Classical Heisenberg spins on the trellis lattice, with J₁, J₂, J₂′, J₃ and J₅

The infinite trellis lattice has sites (0,0), (0,1), repeated with periods (2,0) and (1,2), with metric R² = x² + 3y². Each site has a classical unit vector S in three dimensions, and H = Σ J Sᵢ·Sⱼ, counting each pair once, with couplings labelled by symmetry class.

class | R² | example | pairs per site
1 | 3 | (0,0) to (0,1) | 1/2
2 | 4 | (1,−1) to (0,0) | 1
2′ | 4 | (0,0) to (2,0) | 1
3 | 7 | (0,0) to (2,1) | 1
5 | 13 | (0,0) to (1,2) | 2

Bound the ground-state energy per site, E₀, for (J₁, J₂, J₂′, J₃, J₅) = (−20, 7, 15, 5, −4), (−20, 5, 11, 9, 5), (−3, 1, −1, 1, 1) and (3, 2, 1, −1, 1).

Decimal bounds are rounded outwards (lower ones down, upper ones up). The field that saturates the spins is rounded up, and gaps come from the printed bounds.

The Luttinger–Tisza method relaxes |S| = 1 on every site to ⟨|S|²⟩ = 1 on average. The energy is then a quadratic form in Fourier modes, so E₀ ≥ min λ(k), where λ is the lowest eigenvalue of Λ = ½ Σ J e^(ik·r), summed over the separations r from one sublattice to another. Here k·r = ux + vy, and the sublattices are those of (0,0) and (0,1). The nonzero upper entries are
Λ₁₁ = Λ₂₂ = J₂′ cos 2u + 2J₅ cos u cos 2v
Λ₁₂ = (1/2)J₁ e^(iv) + (1/2)J₂(e^(i(u−v)) + e^(i(−u−v))) + (1/2)J₃(e^(i(2u+v)) + e^(i(−2u+v)))

Symmetric points of the zone, with some exact eigenvalues, are:
k₁ = (0°, 0°): (2J₂′ + 4J₅ − J₁ − 2J₂ − 2J₃)/2, (J₁ + 2J₂ + 2J₂′ + 2J₃ + 4J₅)/2
k₂ = (0°, 90°): (2J₂ + 2J₂′ − J₁ − 2J₃ − 4J₅)/2, (J₁ − 2J₂ + 2J₂′ + 2J₃ − 4J₅)/2
k₃ = (90°, 45°): (J₁ − 2J₂′ − 2J₃)/2, (2J₃ − J₁ − 2J₂′)/2

For (−20, 7, 15, 5, −4), in terms of each class's mean C = ⟨Sᵢ·Sⱼ⟩, the energy per site is E = −10C₁ + 7C₂ + 15C₂′ + 5C₃ − 8C₅ ≥ −45. A squared sum of the spins a, b, c, … of a cluster is never negative, and averaging it over the cluster's symmetry images constrains these means. Brackets give the classes of its pairs. Elaborate squares can do better than simple ones, but are listed only where they match the best bound from λ.
On the 4-site cluster a (0,0), b (0,1), c (−1,2), d (1,2) [ab in class 1; bc, bd in 2; cd in 2′; ac, ad in 5], ⟨|b + c + d − a|²⟩ = 4 − 2C₁ + 4C₂ + 2C₂′ − 4C₅, so L₁ = 2 − C₁ + 2C₂ + C₂′ − 2C₅ ≥ 0.
On the 4-site cluster a (1,−1), b (0,0), c (2,0), d (0,1) [bd in 1; ab, ac in 2; bc in 2′; cd in 3; ad in 5], L₂ = ⟨|b + 2c + d − a|²⟩ = 7 + 2C₁ − 6C₂ + 4C₂′ + 4C₃ − 2C₅ ≥ 0. So E + 241/8 = (31/8)L₁ + (1/8)L₂ + (51/8)(1 − C₁) + (85/8)(1 + C₂′) + (9/2)(1 + C₃) ≥ 0.
In floating point, λ = 5, 11, −30 at the symmetric points. The least found is −30.0063, at k = (89.3°, 0°). A grid of N steps along each reciprocal period misses at most B(2π/N)²/8, where B sums bounds on Λ's second derivatives in those phases. With B = 325/8, the grids N = 8, 64, 8192 (refined only where needed, in interval arithmetic) have the least λ = −30, −30, −30.0062, and so prove E₀ ≥ −33.2, −30.049, −30.0063, in 0.5 s.
Coplanar spins at azimuth k·r + φ on the site at r (one φ for each sublattice), with k = (89.3°, 0°), φ = (0°, 0°), all at polar angle 90° (as whenever none is given), have C = (1, 0.0122, −0.9997, −0.9997, 0.0122) and E ≤ −30.0062. So −30.0063 ≤ E₀ ≤ −30.0062. Relative to the size of the upper bound, the gaps were 50% (bonds), 0.40% (squares) and 0.00033% (Luttinger–Tisza, all from the grid and rounding). The lower bound used only ⟨|S|²⟩ = 1, so it holds for every mode. The uniform mode has eigenvalue 9, so at magnetization M, E ≥ −30.0063 + 39.0063M², and a field h ≥ 78.02, which adds −hM, saturates the spins.

For (−20, 5, 11, 9, 5), E = −10C₁ + 5C₂ + 11C₂′ + 9C₃ + 10C₅ ≥ −45.
On the sites of L₂, L₃ = ⟨|a + b + 2c + d|²⟩ = 7 + 2C₁ + 6C₂ + 4C₂′ + 4C₃ + 2C₅ ≥ 0.
On the sites of L₁, ⟨|a − b + c + d|²⟩ = 4 − 2C₁ − 4C₂ + 2C₂′ + 4C₅, so L₄ = 2 − C₁ − 2C₂ + C₂′ + 2C₅ ≥ 0. So E + 255/8 = (15/8)L₃ + (25/8)L₄ + (85/8)(1 − C₁) + (3/8)(1 + C₂′) + (3/2)(1 + C₃) ≥ 0.
Here λ = 17, −5, −30 at the symmetric points. The least found is −31.4063, at k = (79.2°, 90°). With B = 175/4, the grids N = 8, 64, 8192 have the least λ = −30, −31.4039, −31.4062, and so prove E₀ ≥ −33.4, −31.457, −31.4063.
Coplanar spins with k = (100.8°, 180°), φ = (0°, 180°) have C = (1, −0.187381, −0.929776, −0.929776, −0.187381) and E ≤ −31.4062. So −31.4063 ≤ E₀ ≤ −31.4062. The gaps were 43% (bonds), 1.5% (squares) and 0.00032% (Luttinger–Tisza, all from the grid and rounding).

For (−3, 1, −1, 1, 1), E = −(3/2)C₁ + C₂ − C₂′ + C₃ + 2C₅ ≥ −13/2.
On (0,0), (2,0), (0,1) [ac in 1; ab in 2′; bc in 3], ⟨|2a − b − c|²⟩ = 6 − 4C₁ − 4C₂′ + 2C₃, so L₅ = 3 − 2C₁ − 2C₂′ + C₃ ≥ 0.
On (0,0), (2,1), (1,2) [bc in 2; ab in 3; ac in 5], ⟨|a + b + 2c|²⟩ = 6 + 4C₂ + 2C₃ + 4C₅, so L₆ = 3 + 2C₂ + C₃ + 2C₅ ≥ 0. So E + 9/2 = (1/2)L₅ + (1/2)L₆ + (1/2)(1 − C₁) + (1 + C₅) ≥ 0.
Here λ = 1/2, −9/2, −3/2 at the symmetric points. The least found is −9/2, at k₂.
Collinear spins with k = (0°, 90°), φ = (0°, −90°) have C = (1, −1, 1, 1, −1) and E = −9/2. So E₀ = −9/2. The gaps were 44% (bonds) and 0 (squares).

For (3, 2, 1, −1, 1), E = (3/2)C₁ + 2C₂ + C₂′ − C₃ + 2C₅ ≥ −15/2.
On the sites of L₁, ⟨|a + b + c + d|²⟩ = 4 + 2C₁ + 4C₂ + 2C₂′ + 4C₅, so L₇ = 2 + C₁ + 2C₂ + C₂′ + 2C₅ ≥ 0. So E + 7/2 = L₇ + (1/2)(1 + C₁) + (1 − C₃) ≥ 0.
Here λ = 1/2, −5/2, −7/2 at the symmetric points. The least found is −7/2, at k₃.
Coplanar spins with k = (90°, 0°), φ = (0°, 180°) have C = (−1, 0, −1, 1, 0) and E = −7/2. So E₀ = −7/2. The gaps were 114% (bonds) and 0 (squares).